Contact forces on a line: energy bounds for AAAAABB with masses 1 : 2

Particles on a continuous line, at zero total momentum, have H = Σpᵢ²/2mᵢ − Σgᵢⱼ δ(xᵢ − xⱼ), with ħ = 1, masses m_A = 1 and m_B = 2, and couplings g_AA = 0, g_AB = 1 and g_BB = 1. Like particles are bosons. Bound the bottom E of the spectrum of AAAAABB, and test its stability.

Bounds given as decimals are rounded outwards (lower ones down, upper ones up), and decimal values of ε down. Percentages come from the printed numbers.

Pairs. If the kinetic energy is shared out as Σaᵢⱼpᵢⱼ², with pᵢⱼ conjugate to xᵢ − xⱼ, each attractive pair contributes at least −g²/4a. With μ the reduced mass, the naive a = 1/(12μ) drops the pairs' overall motion, and Hall and Post's a = (mᵢ + mⱼ)/(2μΣm) does not. Their optimized version also mixes spectators' momenta into each pᵢⱼ (particles are numbered alphabetically). Percentages are gaps to the best upper bound, relative to its size.
The attractive pairs AB and BB get a = (1/8, 1/12) and E ≥ 10 × (−2) − 3 = −23 (271%), or a = (1/4, 2/9) and E ≥ 10 × (−1) − 9/8 = −89/8 (79%). With p₁₆ = (p₁ − p₆)/2 − (125/418)(p₂ + p₃ + p₄ + p₅) − (54/209)p₇ and p₆₇ = (p₆ − p₇)/2, the shares can be a = (0.39078, 0.27184), rounded down, and E ≥ −7.318 (18%).

Orderings. Cut space into the orderings of the particles, and split each contact's g into shares y and y′ for the two orderings that meet there. In one ordering, give the particles numbers u that step up by y from left to right. Completing the squares |∂ᵢΨ + 2mᵢuᵢΨ|², with Σmu shifted to 0, absorbs those shares and leaves the energy ε = −2[Σmu² − (Σmu)²/Σm], so E ≥ min ε. One choice is y = g/2. Another is Barta's, 2mᵢuᵢ = −∂ᵢ ln ψ for ψ = exp(−Σκᵢⱼ|xᵢ − xⱼ|) with κ = μg, and then ε is ψ's local energy. Mirror images are counted together.
Here κ = 0 (AA), 2/3 (AB) and 1 (BB).
ordering | ε for y = g/2 | 2mu from ψ | its ε
AAAAABB | −3 | −4/3, −4/3, −4/3, −4/3, −4/3, 7/3, 13/3 | −21/2
AAAABAB | −58/9 | −4/3, −4/3, −4/3, −4/3, 1, 0, 13/3 | −17/2
AAAABBA | −5 | −4/3, −4/3, −4/3, −4/3, 1, 3, 4/3 | −125/18
AAABAAB | −6 | −4/3, −4/3, −4/3, −1/3, 0, 0, 13/3 | −133/18
AAABABA | −82/9 | −4/3, −4/3, −4/3, −1/3, 0, 3, 4/3 | −35/6
AAABBAA | −6 | −4/3, −4/3, −4/3, −1/3, 5/3, 4/3, 4/3 | −31/6
AABAAAB | −46/9 | −4/3, −4/3, −5/3, 0, 0, 0, 13/3 | −43/6
AABAABA | −70/9 | −4/3, −4/3, −5/3, 0, 0, 3, 4/3 | −101/18
AABABAA | −10 | −4/3, −4/3, −5/3, 0, 5/3, 4/3, 4/3 | −89/18
ABAAAAB | −34/9 | −4/3, −3, 0, 0, 0, 0, 13/3 | −47/6
ABAAABA | −6 | −4/3, −3, 0, 0, 0, 3, 4/3 | −113/18
BAAAAAB | −2 | −13/3, 0, 0, 0, 0, 0, 13/3 | −169/18
Halving is limited by AABABAA, where u = (0, 0, 1/2, 1, 3/2, 2, 2) and E ≥ −2[14 − 9²/9] = −10 (61%). Barta's choice is limited by AAAAABB, and gives E ≥ −21/2 (69%).

Best shares. Maximizing min ε, with y + y′ ≥ g at each contact, is a convex problem, whose solution is rounded here. The last column compares its multipliers with the orderings' probabilities in the best one-term trial state, each rounded so that they add up to 1.
ordering | y | ε | probability
AAAAABB | 0, 0, 0, 0, 0.89, 0.5 | −6.276 | 0.053 / 0.036
AAAABAB | 0, 0, 0, 0.666, 0.11, 0.736 | −6.271 | 0.064 / 0.049
AAAABBA | 0, 0, 0, 0.744, 0.5, 0.264 | −6.270 | 0.134 / 0.129
AAABAAB | 0, 0, 0.468, 0.334, 0, 0.786 | −6.276 | 0.065 / 0.056
AAABABA | 0, 0, 0.526, 0.256, 0.571, 0.214 | −6.276 | 0.140 / 0.146
AAABBAA | 0, 0, 0.59, 0.5, 0.429, 0 | −6.278 | 0.193 / 0.216
AABAAAB | 0, 0.286, 0.532, 0, 0, 0.823 | −6.272 | 0.056 / 0.051
AABAABA | 0, 0.328, 0.474, 0, 0.626, 0.177 | −6.274 | 0.122 / 0.133
AABABAA | 0, 0.374, 0.41, 0.41, 0.374, 0 | −6.263 | 0.086 / 0.098
ABAAAAB | 0.114, 0.714, 0, 0, 0, 0.855 | −6.269 | 0.037 / 0.034
ABAAABA | 0.145, 0.672, 0, 0, 0.672, 0.145 | −6.283 | 0.042 / 0.045
BAAAAAB | 0.886, 0, 0, 0, 0, 0.886 | −6.280 | 0.008 / 0.007
So E ≥ −6.283, and with six decimals in y, E ≥ −6.274 (1.2%, 0.1 s).

Upper bounds. The state exp(−Σ c × gap between neighbours) is continuous if each rate c depends only on the two groups that the gap separates, and an ordering then has weight Π1/c, as does its mirror image.
Barta's ψ has c = 4/3 (A|AAAABB), 13/3 (B|AAAAAB), 8/3 (AA|AAABB), 13/3 (AB|AAAAB), 20/3 (BB|AAAAA), 4 (AAA|AABB), 13/3 (AAB|AAAB) and 16/3 (ABB|AAAA), and the weighted mean of its ε gives E ≤ −6.106. Rates (1.5, 3.9, 2.9, 4.3, 5.9, 4.1, 4.5, 5.1) give −6.185, and a sum of six such terms gives −6.198 (9.5 s).

Result. The same method bounds the fragments, whose energies are the break-up thresholds. For the whole cluster, −6.274 ≤ E ≤ −6.198. The thresholds obey E(AAAABB) ≥ −5.038, E(AAABB) + E(AA) ≥ −3.834, E(AABB) + E(AAA) ≥ −2.668 and E(AAAAAB) ≥ −1.814, and the rest are no lower than the last, so AAAAABB is stable by at least 1.1.